An infinite checkered ladder of SrTe, with a cell of 11.8 bohr and model ions

The chain runs along x with period a = 11.8 bohr, and each cell holds Sr at (0, 2.95, 0), (1/2, −2.95, 0) and Te at (0, −2.95, 0), (1/2, 2.95, 0), given as (x/a, y, z) with y and z in bohr. The atoms are clamped model ions, with Z = 2, r_c = 1.95 for Sr, and Z = 6, r_c = 1 for Te. They repel as point charges, and attract an electron by −Z[erf(2r/r_c + 2) + erf(2r/r_c − 2)]/2r. Electrons, N = 16 per cell, move in all of three-dimensional space with kinetic energy p²/2 and repulsion 1/r (atomic units). Bound the ground-state energy per cell, e, in the limit of long periodic supercells. Then do the same for a second geometry (alternating linear chain), with N = 8. That chain runs along x with period a = 11.2 bohr, and each cell holds Sr at (0, 0, 0) and Te at (1/2, 0, 0), given as (x/a, y, z) with y and z in bohr.

Bounds are rounded outwards (lower ones down, upper ones up). Gaps, percentages and bounds on energy differences come from the printed numbers.

From below. Replace the repulsion by erf(r/s)/r with s = 1.8, which is smaller and has a positive Fourier transform. Its energy then lies above its tangent at any reference charge (Onsager). Neutralize each ion by Gaussian clouds ∝ exp(−r²/w²), with the charges Sr 2 (w = 3.8); Te 6 (w = 1.8). The electrons become independent, and a cloud of charge q adds q erf(r/√(w² + s²))/r to its ion's potential, which makes it short-ranged:

r | 0.5 | 1 | 2 | 3 | 5
Sr | 0.46 | 0.36 | −0.030 | −0.17 | −0.037
Te | 1.7 | −0.47 | −0.79 | −0.19 | −0.0066

The constants per cell are −N/(s√π) = −5.015 for the electrons' self-energy, −13.826 for the clouds', and 0.870 from the leftover repulsions Σqq′ erfc(d/√(w² + w′² + s²))/d between sites at distance d. They come from these pairs, at unrounded d:

pair | d | number per cell | energy
Sr–Te | 5.900 | 6 | 0.831
Sr–Sr | 8.344 | 2 | 0.036
Te–Te | 8.344 | 2 | 0.001
Sr–Sr | 11.80 | 2 | 0.002
others | – | – | 0.0002

Neumann walls can only lower the levels, so cut space at a centred tube of cross-section 17 × 11. Outside it the potential exceeds −0.052, so nothing there lies below the Fermi level, −0.136. Each screened ion's potential is negative from the walls on, so adding its mirror images lowers the potential inside and makes it periodic. Those bands are certified with 4417 cosine and plane waves, where a Schur complement for the others costs 0.0080, and on 15 k-points, where concavity in k costs 0.0025. With both allowances they sum to at least −3.791, and the occupied ones, with all but the farthest waves' part of that complement, are:

band | parity | near k = 0 | sampled range | electrons | energy
1 | even in z | −0.473 | −0.473 to −0.469 | 2 | −0.943
2 | even in z | −0.465 | −0.469 to −0.465 | 2 | −0.933
3 | even in z | −0.187 | −0.190 to −0.187 | 2 | −0.378
4 | even in z | −0.171 | −0.189 to −0.171 | 2 | −0.358
5 | even in z | −0.160 | −0.160 to −0.148 | 2 | −0.310
6 | odd in z | −0.151 | −0.151 to −0.142 | 2 | −0.296
7 | even in z | −0.149 | −0.149 to −0.146 | 2 | −0.294
8 | odd in z | −0.136 | −0.142 to −0.136 | 2 | −0.276
The energies total −3.788. Concavity, the farthest waves and rounding take off another 0.003.

From above. Take Bloch orbitals that vanish on the walls (3819 waves, periodic parts frozen around each of 5 k-points). Confining the electric field to the tube can only raise its energy (Thomson), which bounds the electrostatics by an Ewald sum over mirror images, whose cores only repel. The freezing damps exchange at separation r by no more than a factor 1 − (r/32)², and what lies beyond is negative and dropped.

trial state | kinetic | ions and Hartree ≤ | exchange ≤ | e ≤ | time
unpolarized | 5.660 | −19.374 | −4.077 | −17.79 | 8 s

The lower bound depends on the clouds as follows, each with its own s. The sums list the three constants in the order above, and gaps are relative to the trial state's exchange energy.

clouds | s | constants + bands | e ≥ | gap to −17.79, over 4.077 | time
points (w = 0) | 2.7 | −3.343 − 16.717 + 0.025 − 3.929 | −23.97 | 152% | 17 s
Sr 2 (w = 3.8); Te 6 (w = 1.8) | 1.8 | −5.015 − 13.826 + 0.870 − 3.791 | −21.77 | 98% | 16 s

At fixed clouds, s trades two losses, measured here in the best trial state: the dropped repulsion erfc(r/s)/r, mirror images included, and the energy of the density's fluctuations about its mean.

s | dropped repulsion | fluctuations | constants + bands | e ≥
0.81 | 0.353 | 7.38 | −11.144 − 16.037 + 0.657 − 0.948 | −27.48
1.3 | 0.904 | 3.53 | −6.944 − 15.028 + 0.741 − 1.648 | −22.88
1.8 | 1.70 | 1.98 | −5.015 − 13.826 + 0.870 − 3.791 | −21.77
2.2 | 2.45 | 1.35 | −4.103 − 12.851 + 1.008 − 6.169 | −22.12
2.7 | 3.47 | 0.886 | −3.343 − 11.697 + 1.224 − 9.313 | −23.13

The walls can also be moved in. The spreads are the electrons' uncertified rms y and z.

tube | potential outside ≥ | e ≥ (Neumann) | spread | e ≤ (Dirichlet) | spread
13 × 7 | −0.46 | −25.37 | some at the floor | −16.91 | 3.15, 1.31
15 × 9 | −0.15 | −21.88 | – | −17.61 | 3.25, 1.47
17 × 11 | −0.052 | −21.77 | 3.26, 1.57 | −17.79 | 3.30, 1.56

So −21.77 ≤ e ≤ −17.79, a gap of 0.249 per electron. Per cell it is 98% of the trial exchange energy and 22% of the upper bound's size. Narrowing the tube to 13 × 7 costs 3.60 below and 0.88 above, and there the proved floor outside, which is not sharp, limits the Fermi level. At s = 1.8 the two losses make up 42.7% and 49.7% of the gap, and the band sum's allowances 0.3%, which leaves 7.3% for the rest.

The second chain. With s = 1.8 and the clouds Sr 1.1 (w = 4) + 0.9 (w = 3.9); Te 6 (w = 1.8), the pair terms include 0.395 from 2 Sr–Te at 5.600 and 0.003 from 1 Sr–Sr at 11.20. In a tube of 11 × 11, the floor outside is −0.030 and the bands fill to −0.139:

band | parity | near k = 0 | sampled range | electrons | energy
1 | even in y, even in z | −0.464 | about −0.464 | 2 | −0.928
2 | even in y, even in z | −0.176 | −0.185 to −0.176 | 2 | −0.361
3 | even in y, odd in z | −0.142 | −0.142 to −0.139 | 2 | −0.281
4 | odd in y, even in z | −0.142 | −0.142 to −0.139 | 2 | −0.281
The energies total −1.851. Concavity, the farthest waves and rounding take off another 0.002.

trial state | kinetic | ions and Hartree ≤ | exchange ≤ | e ≤ | time
unpolarized | 2.846 | −9.665 | −2.041 | −8.86 | 3 s

clouds | s | constants + bands | e ≥ | gap to −8.86, over 2.041 | time
points (w = 0) | 2.7 | −1.672 − 8.358 + 0.014 − 1.958 | −11.98 | 153% | 2 s
Sr 2 (w = 4); Te 6 (w = 1.8) | 1.8 | −2.508 − 6.895 + 0.409 − 1.868 | −10.87 | 98% | 2 s
Sr 1.1 (w = 4) + 0.9 (w = 3.9); Te 6 (w = 1.8) | 1.8 | −2.508 − 6.899 + 0.398 − 1.853 | −10.87 | 98% | 2 s

s | dropped repulsion | fluctuations | constants + bands | e ≥
0.81 | 0.176 | 3.69 | −5.572 − 8.003 + 0.316 − 0.396 | −13.66
1.3 | 0.451 | 1.77 | −3.472 − 7.499 + 0.348 − 0.767 | −11.39
1.8 | 0.841 | 0.989 | −2.508 − 6.899 + 0.398 − 1.853 | −10.87
2.2 | 1.21 | 0.670 | −2.052 − 6.412 + 0.449 − 3.016 | −11.04
2.7 | 1.70 | 0.440 | −1.672 − 5.837 + 0.525 − 4.549 | −11.54

tube | potential outside ≥ | e ≥ (Neumann) | spread | e ≤ (Dirichlet) | spread
7 × 7 | −0.24 | −11.43 | some at the floor | −8.22 | 1.31, 1.31
9 × 9 | −0.081 | −10.95 | 1.62, 1.62 | −8.73 | 1.47, 1.47
11 × 11 | −0.030 | −10.87 | 1.59, 1.59 | −8.86 | 1.57, 1.57

So −10.87 ≤ e ≤ −8.86, a gap of 0.251 per electron. Per formula unit (2 in the first cell and 1 in the second), the second energy minus the first lies between −1.98 and 2.03, though the upper bounds alone differ by 0.04.